A wire network of five cells at flux 3/8 per square

1 1 2 ·
3 4 4 5
3 4 4 ·

Equal digits mark the unit squares of one cell, and thin wires follow the cells' outlines. With f = 3/8 flux quanta per square, bound the lowest eigenvalue λ of (−i d/ds − a)², where a is the vector potential along a wire and junctions are Kirchhoff. In a superconductor, λ sets the Little–Parks shift of Tc.

Bounds are rounded outwards (lower ones down, upper ones up). Percentages come from the printed bounds.

From the picture's lower left corner, the junctions are at A(2, 3), B(0, 2), C(1, 2), D(2, 2), E(3, 2), F(3, 1), G(1, 0). A ring of length P whose flux is δ from an integer costs at least (2πδ/P)². Share out each wire's kinetic energy among rings:

cells enclosed | wires | P | flux | level | share | share×level ≥
1 | AB AD BC CD | 6 | 3/4 | π²/144 | 1/2 | 0.0342
2 | AD AE DE | 4 | 3/8 | 9π²/256 | 1/6 | 0.0578
3 | BC BG CG | 6 | 3/4 | π²/144 | 1/2 | 0.0342
4 | CD CG DE EF FG | 8 | 3/2 | π²/64 | 1/3 | 0.0514
5 | EF EF′ | 4 | 3/8 | 9π²/256 | 1/3 | 0.1156
1, 3 | AB AD BG CD CG | 10 | 3/2 | π²/100 | 1/6 | 0.0164
1, 2, 3, 4 | AB AE BG EF FG | 12 | 27/8 | π²/256 | 1/3 | 0.0128

No wire's shares may exceed 1 in all, and each wire collects share×level from every ring through it. The phase θ is for later.

wire | cells beside it | ℓ | θ = 2πf∫x dy | share used | cost per probability
AB | 1 | 3 | 0 | 1 | 0.0342 + 0.0164 + 0.0128 = 0.0634
AD | 1, 2 | 1 | −3π/2 | 5/6 | 0.0342 + 0.0578 + 0.0164 = 0.1084
AE | 2 | 2 | −9π/4 | 1/2 | 0.0578 + 0.0128 = 0.0706
BC | 1, 3 | 1 | 0 | 1 | 0.0342 + 0.0342 = 0.0684
BG | 3 | 3 | 0 | 1 | 0.0342 + 0.0164 + 0.0128 = 0.0634
CD | 1, 4 | 1 | 0 | 1 | 0.0342 + 0.0514 + 0.0164 = 0.1020
CG | 3, 4 | 2 | −3π/2 | 1 | 0.0342 + 0.0514 + 0.0164 = 0.1020
DE | 2, 4 | 1 | 0 | 1/2 | 0.0578 + 0.0514 = 0.1092
EF | 4, 5 | 1 | −9π/4 | 1 | 0.0514 + 0.1156 + 0.0128 = 0.1798
EF′ | 5 | 3 | −3π | 1/3 | 0.1156
FG | 4 | 3 | −9π/4 | 2/3 | 0.0514 + 0.0128 = 0.0642

The cheapest wire bounds the whole, so λ ≥ 0.0634, set by AB and BG. From above, London's trial state has constant modulus. If its phase winds (1, 0, 1, 2, 0) times around the cells, its loop currents 2πj obey Kirchhoff's equations, with lengths as resistances and winding − flux as the source:

6j₁ − j₂ − j₃ − j₄ = 1 − 3/4
−j₁ + 4j₂ − j₄ = −3/8
−j₁ + 6j₃ − 2j₄ = 1 − 3/4
−j₁ − j₂ − 2j₃ + 8j₄ − j₅ = 2 − 3/2
−j₄ + 4j₅ = −3/8

Thus j ≈ (0.05552, −0.06217, 0.07452, 0.07079, −0.07605), and Σj×(right side) ≈ 0.11974. Times 4π², over the total length 21, this gives λ ≤ 0.2252. The windings (1, 0, 1, 1, 0) give the next-lowest value, 0.2534.

Solving on each wire gives an exact count. The levels below k² number Σ⌊kℓ/π⌋ plus the negative pivots of the Hermitian matrix with diagonal Σ cot kℓ and off-diagonals −Σexp(iθ)/sin kℓ.

Here every kℓ is below π, so only the pivots count.

k | pivots, A to G | count
0.381 | 4.00, 3.11, 3.71, 3.45, 4.37, 2.43, 0.00076 | 0
0.3811 | 4.00, 3.10, 3.71, 3.45, 4.37, 2.43, −0.0012 | 1

The count gives 0.145161 ≤ λ ≤ 0.145238. The rings reach 44% of that upper bound, and London's exceeds it by 55%.

The three methods at this and other fields:

flux f | rings' bound, best shares | λ | London's bound | windings
1/16 | 0.0318 | 0.0541 to 0.0542 | 0.0574 | (0, 0, 0, 0, 0)
1/8 | 0.0422 | 0.0830 to 0.0831 | 0.0897 | (0, 0, 0, 1, 0)
3/16 | 0.0573 | 0.118 to 0.119 | 0.160 | (0, 0, 0, 1, 0)
1/4 | 0.0800 | 0.150 to 0.151 | 0.191 | (1, 0, 0, 1, 0)
3/8 | 0.0644 | 0.145161 to 0.145238 | 0.226 | (1, 0, 1, 2, 0)
1/2 | 0.0625 | 0.0800 to 0.0801 | 0.241 | (1, 0, 1, 2, 1)